Proving the ground-state spin of a seven-site cluster with 12 bonds as a site energy varies

The seven sites have one orbital each, and the 12 bonds are 1–2–3–4–5–6, 1–3, 1–4, 1–6, 2–4, 2–6, 2–7 and 3–6. The Hamiltonian is H = −t Σ hᵢⱼ + U Σ nᵢ↑nᵢ↓, where hᵢⱼ = Σσ (c†ᵢσ cⱼσ + h.c.) hops along a bond. Here t = 1 and U = 4, so energies are in units of t.

Let H(λ) be this Hamiltonian with the energy of site 7 raised by λ. E(S) is the finite model's lowest energy with four electrons and total spin S. Which spin is lowest at each point of 0.5 ≤ λ ≤ 2?

Lower bounds are rounded down, intervals where the spin is proved are rounded inwards, and those that contain a crossing outwards. Percentages come from the printed intervals.

Values on a grid prove nothing in between, but each E is a minimum of functions linear in λ, and so is concave. It therefore lies above the chord through any two lower bounds, between their points, and below the straight line ⟨H(λ)⟩ of any one trial state, whose slope is that state's occupation of the shifted sites. The lower bounds below come from verified Cholesky factorizations (the numbers of multiplets are 196 for S = 0 and 210 for S = 1; 0.2 s in all), and the lines from the lowest state at each point, rounded upwards.

λ | E(0) ≥ | line above E(0) | E(1) ≥ | line above E(1) | other spins ≥
0.5 | −7.3823 | −7.7644 + 0.7646λ | −7.3186 | −7.7056 + 0.7743λ | −4.4252
1 | −7.0295 | −7.6675 + 0.6381λ | −7.0149 | −7.0963 + 0.0816λ | −4.1434
1.1 | −6.9673 | −7.6344 + 0.6066λ | −7.0072 | −7.0868 + 0.0725λ | −4.0958
2 | −6.8344 | −6.8872 + 0.0265λ | −6.9630 | −7.031 + 0.0341λ | −3.7870

The lines above E(1) from λ = 1.1 and 2 meet at λ ≈ 1.45313, at a height of −6.9814. The nearest rival chord, under E(0), is at −6.9152 there and clears both ends too, so S = 1 on that whole interval. Between λ = 1 and 1.1, the chord under E(1) minus the line −7.6675 + 0.6381λ above E(0) goes from 0.0145 to −0.04161, which gives S = 0 from 1 up to 1.0258. Between λ = 1.1 and 1, the chord under E(0) minus the line −7.0868 + 0.0725λ above E(1) goes from 0.03975 to −0.0152, which gives S = 1 from 1.1 down to 1.028. The points were chosen one at a time, each near the middle of a long stretch that was still open. Using every interval's chords and the lines from its two ends, they decide this much:

point added | proved | share of the range left open
0.5 and 2 | S = 0 on (0.5, 0.62); S = 1 on (1.62, 2) | 67%
1 | S = 0 on (0.5, 1.02); S = 1 on (1.14, 2) | 8.0%
1.1 | S = 0 on (0.5, 1.0258); S = 1 on (1.0274, 2) | 0.11%

The singlet and the triplet cross somewhere in 1.0258 ≤ λ ≤ 1.0274. At λ = 1 their lines' slopes are 0.6381 and 0.0816, so raising λ favours the triplet.